Ternary alloy on the diamond lattice: how to share the energy among clusters

The infinite diamond lattice has sites (0,0,0), (1,1,1), repeated with periods (2,2,0), (2,0,2) and (0,2,2), with metric R² = x² + y² + z². Each site holds an atom X, Y or Z. An X or Y has the energy −μ, and a pair of them has V, labelled by its symmetry class and species. Z has no energy.

class | R² | example | pairs per site
1 | 3 | (0,0,0) to (1,1,1) | 2
2 | 8 | (0,0,0) to (2,2,0) | 6

Bound the ground-state energy per site, E₀, for (V₁_XX, V₁_YY, V₁_XY, V₂_XX, V₂_YY, V₂_XY, μ_X, μ_Y) = (3, 1, 1, 1, 1, −1, 4, 3), (6, −1, 2, 1, 3, 2, 15, 9) and (5, 4, 3, 1, 2, 1, 12, 17).

With θ and P the fractions of sites and of ordered pairs that hold those species, the energy per site is E = 2V₁_XX P₁_XX + 2V₁_YY P₁_YY + 4V₁_XY P₁_XY + 6V₂_XX P₂_XX + 6V₂_YY P₂_YY + 12V₂_XY P₂_XY − μ_X θ_X − μ_Y θ_Y. If a cluster's energy ε averages to E over its symmetry images, then E₀ ≥ min ε. Equal shares divide each coefficient by the number of such terms in the cluster. Optimized shares, from a linear program, move weight between terms that are congruent under the lattice's symmetries. Consistent marginals also allow differences of congruent products that are not in H, which average to zero too. Every bound is checked exactly on all states. The clusters need not be nested, and a site's letter also stands for its value.

sites | cluster | terms in θ_X, θ_Y, P₁_XX, P₁_YY, P₁_XY, P₂_XX, P₂_YY, P₂_XY | states up to symmetry
5 | a (0,0,0), b (2,2,0), c (1,1,1), d (2,0,2), e (0,2,2) | 5, 5, 4, 4, 8, 6, 6, 12 | 45
6 | a (1,−1,−1), b (2,−2,0), c (0,0,0), d (3,−1,1), e (1,1,1), f (2,0,2) | 6, 6, 6, 6, 12, 6, 6, 12 | 92
8 | a (1,−1,−1), b (−1,1,−1), c (0,0,0), d (2,2,0), e (−1,−1,1), f (1,1,1), g (2,0,2), k (0,2,2) | 8, 8, 7, 7, 14, 12, 12, 24 | 771

For (3, 1, 1, 1, 1, −1, 4, 3), take species Y where y ≡ 0 mod 4; species X for 2; otherwise species Z (4-site cell). Its moments (θ_X, θ_Y, P₁_XX, P₁_YY, P₁_XY, P₂_XX, P₂_YY, P₂_XY) are (1/4, 1/4, 0, 0, 0, 1/12, 1/12, 1/6), so E₀ ≤ −11/4. The table gives a lowest state of each cluster under equal shares, and its lower bounds. Gaps, in brackets, are relative to the ordering energy (a uniformly random configuration’s energy minus this one’s), −1 + 11/4 = 7/4. Consistent marginals gain nothing over optimized shares on these clusters. An entry “same” repeats the bound to its left.

sites | lowest state | equal | optimized
5 | XXZYY | −24/5 (117%) | −11/4
6 | ZXYYXZ | −11/3 (52%) | same
8 | XXZXYYXY | −211/56 (58%) | −11/4

So E₀ = −11/4. On 5 sites equal shares pick XXZYY, which, averaged over the cluster's symmetries, gives ⟨cʸ⟩ = 0 but ⟨aʸ⟩ = 1/2 (aˣ is 1 if a holds X, and otherwise 0), although these are congruent.

For (6, −1, 2, 1, 3, 2, 15, 9), take species Y at (0,0,0), (−3,7,3), (2,2,4); species X at (0,−4,−4), (1,1,−3), (2,−4,−2), (2,4,−2), (0,6,−2), (−1,−3,−1), (1,−1,−1), (−1,1,−1), (3,1,−1), (−4,−4,0), (4,−4,0), (0,4,0), (−2,6,0), (2,6,0), (1,−3,1), (−1,−1,1), (3,−1,1), (−3,1,1), (1,1,1), (5,1,1), (3,3,1), (5,5,1), (−2,−4,2), (2,−4,2), (−4,−2,2), (−2,4,2), (−4,6,2), (0,6,2), (1,−1,3), (5,−1,3), (−1,1,3), (3,1,3), (1,3,3), (5,3,3), (3,5,3), (0,−4,4), (4,−4,4), (−2,−2,4), (−2,6,4), (3,−1,5), (1,1,5), (−1,3,5), (3,3,5), (1,5,5), (0,−2,6), (1,3,7); otherwise species Z, with periods (6,0,6), (6,0,−6), (0,12,0) (108-site cell). Its moments are (23/54, 1/36, 1/108, 0, 1/36, 181/648, 0, 0), so E₀ ≤ −125/27. Gaps, in brackets, are relative to the ordering energy, −2/3 + 125/27 = 107/27. Consistent marginals gain nothing over optimized shares on these clusters.

sites | lowest state | equal | optimized
5 | ZXZXX | −6 (35%) | −43/9 (3.7%)
6 | ZZXXZZ | −5 (9.3%) | same
8 | XXZXXZXX | −33/4 (91%) | −43/9 (3.7%)

So −43/9 ≤ E₀ ≤ −125/27. On 5 sites equal shares pick ZXZXX, which gives ⟨cˣ⟩ = 0 but ⟨aˣ⟩ = 3/4.

For (5, 4, 3, 1, 2, 1, 12, 17), take species X at (1,3,−5), (0,0,0), (0,0,4), (1,3,7); species Y at (−2,0,−2), (0,2,−2), (2,2,0), (−3,1,1), (−1,3,1), (3,3,1), (0,2,2), (3,1,3), (2,2,4), (2,0,6), (3,1,7), (1,1,9); otherwise species Z, with periods (2,4,−2), (−2,4,2), (8,0,8) (32-site cell). Its moments are (1/8, 3/8, 0, 3/32, 1/32, 0, 1/12, 7/96), so E₀ ≤ −39/8. Gaps, in brackets, are relative to the ordering energy, −3 + 39/8 = 15/8. Consistent marginals gain nothing over optimized shares on these clusters.

sites | lowest state | equal | optimized
5 | ZXZXY | −26/5 (17%) | −93/19 (1.1%)
6 | ZZYYZZ | −17/3 (42%) | same
8 | XYZXYZYY | −15/2 (140%) | −93/19 (1.1%)

So −93/19 ≤ E₀ ≤ −39/8.

The linear programs for the two largest clusters took 0.05 s on 6 sites and 0.3 s on 8 sites.